The Hartree–Fock weight in HSO⁻, from energy moments

HSO⁻ lies in the yz plane, with z pointing from S to O and H on the +y side. It has S–H = 1.44 Å, S–O = 1.61 Å and ∠HSO = 109°. Ĥ is the Coulomb Hamiltonian of 14 electrons (12 more are frozen) in 9 orbitals: 6a′² 7a′² 8a′² 2a″² 9a′² 10a′² 3a″² of Hartree–Fock (RHF) in aug-cc-pVDZ, and the 2 virtual combinations closest to the STO-3G space. Its rounded integrals define a finite-basis problem, not the continuum one. Energies are in mEh, with totals counted from E(RHF) = −472.938 Eh. The Fock levels are 6a′ −1028 (74% on O), 7a′ −648 (65% on S), 8a′ −342 (41% on S), 2a″ −271 (62% on O), 9a′ −262 (55% on O), 10a′ −157 (65% on O), 3a″ −80 (62% on S), 11a′ 579 (51% on S) and 12a′ 661 (56% on S). Percentages are uncertified weights of orbitals on atoms and, below, of vectors in excitations i → a of the RHF determinant (only the largest are listed).

ψ is the lowest of 302 ¹A′ states (in Cs), with energy E₀. Bound w = |⟨Φ|ψ⟩|², for the RHF determinant Φ, from its Lanczos coefficients a_k (diagonal) and b_k, which encode its energy moments, and a sharp floor under the second level. Bounds are rounded outwards. Widths are taken from the printed bounds; other table entries, intermediate steps and diagnostics use unrounded values.

As exceptions, (V/D)², the share of the variance and the share of the slack come from the printed numbers.

The second ¹A′ level (67% 10a′ → 12a′), rounded down, is β = 317. A verified Cholesky factorization of Ĥ − β plus a rank-one term proves that only ψ lies below it (this step needs the whole matrix, and is not timed below). So w is Φ's whole weight below 317. These are the heaviest excitations in ψ, each with the norm V and mean energy D of its part of ĤΦ, and the first-order weight (V/D)² (all uncertified):
excitation | coupling V | energy D | (V/D)² | weight in ψ
8a′ 10a′ → 11a′² | 67 | 1305 | 0.0026 | 0.0049
9a′² → 12a′² | 90 | 1122 | 0.0064 | 0.0048
10a′² → 11a′² | 53 | 1169 | 0.0021 | 0.0032
8a′² → 11a′² | 72 | 1301 | 0.0031 | 0.0029
8a′ 9a′ → 12a′² | 64 | 1211 | 0.0028 | 0.0024

Their V² make up 36% of the variance, b₁² = 263.52². With a₁ = 0, Cantelli's inequality gives w ≥ 317²/(317² + 263.52²) ≈ 0.591. Next, a₂ = 1582.95, so the Ritz values are 791.475 ∓ √(791.475² + 263.52²) = −42.72 and 1625.67. As E₀ is below the first, averaging (Ĥ − 1625.67)² in Φ gives w ≤ (263.52² + 1625.67²)/1668.39² ≈ 0.975 (Gauss). For the other side, the pivots of the Lanczos matrix minus β start from d₁ = −317, with d₂ = 1582.95 − 317 + 263.52²/317 = 1485.0. Closing the chain with a* = β + b₂²/d₂ = 317 + 620.29²/1485.0 = 576.1 makes β an eigenvalue, with the levels −66.1, 317 and 1908.2 (Gauss–Radau) and the lowest eigenvector (1, −0.2510, 0.2424). No spectrum with these moments has less weight below β (Chebyshev–Markov–Stieltjes), so w ≥ 1/(1 + 0.2510² + 0.2424²) ≈ 0.891.

Repeating this for 9 steps (0.4 ms to find a_k and b_k), the lowest levels also enclose E₀ (Lehmann, Ritz). The last column uses the uncertified w = 0.96152:
k | a_k | b_k | d_k | a* | E₀ ≥ | E₀ ≤ | w ≥ | w ≤ | width/(1 − w)
1 | 0 | 264 | −317 | 98 | −219.1 | 0 | 0.591 | 1 | 11
2 | 1583 | 620 | 1485 | 576 | −66.2 | −42.7 | 0.891 | 0.975 | 2.2
3 | 2164 | 895 | 1588 | 822 | −51.9 | −47.6 | 0.946 | 0.966 | 0.52
4 | 2927 | 1381 | 2106 | 1223 | −49.6 | −48.4 | 0.9577 | 0.9639 | 0.16
5 | 2893 | 1497 | 1670 | 1659 | −49.09 | −48.70 | 0.9602 | 0.9629 | 0.070
6 | 3016 | 1254 | 1357 | 1476 | −48.97 | −48.83 | 0.9611 | 0.9622 | 0.029
7 | 2424 | 1126 | 948 | 1654 | −48.939 | −48.893 | 0.96135 | 0.96178 | 0.011
8 | 2974 | 1262 | 1320 | 1523 | −48.928 | −48.912 | 0.96145 | 0.96162 | 0.0044
9 | 2609 | 1163 | 1086 | 1562 | −48.9242 | −48.9190 | 0.961486 | 0.961549 | 0.0016

At k = 3, 78% of the slack is in the lower bound, whose spectrum puts 0.027 at 317. The true second level has 0.00033, and the heaviest excited levels have 0.0028 at 371 (58% 10a′ → 11a′), 0.0025 at 1078 (24% 8a′² → 11a′²) and 0.0058 at 1116 (15% 9a′² → 12a′²), uncertified. Lowering β to 134 or 24 would leave w ≥ 0.904 or 0.699. Knowing E₀ = −48.92 would give Eckart's w ≥ 317/365.92 ≈ 0.866, and Gordon's w ≤ 1/(1 + (48.92/263.52)²) ≈ 0.967, and then [0.950, 0.963] at k = 2, [0.9598, 0.9622] at k = 3 and [0.96108, 0.96179] at k = 4.

Varying ∠HSO, with new orbitals each time:
∠HSO | b₁ | a₂ | b₂ | β | w ≥ (Cantelli) | w at k = 2 | w later | heaviest excitation
90° | 256 | 1565 | 611 | 289 | 0.560 | [0.884, 0.976] | [0.9621, 0.9643] at k = 5 | 0.66% 9a′² → 12a′²
109° | 264 | 1583 | 620 | 317 | 0.591 | [0.891, 0.975] | [0.9602, 0.9629] at k = 5 | 0.49% 8a′ 10a′ → 11a′²
120° | 268 | 1581 | 636 | 281 | 0.524 | [0.869, 0.974] | [0.9572, 0.9608] at k = 5 | 0.38% 8a′ 10a′ → 11a′²
140° | 275 | 1560 | 677 | 197 | 0.339 | [0.780, 0.972] | [0.9493, 0.9530] at k = 6 | 0.63% 9a′² → 11a′²
160° | 280 | 1518 | 718 | 107 | 0.127 | [0.574, 0.970] | [0.9348, 0.9387] at k = 8 | 1.1% 9a′² → 11a′²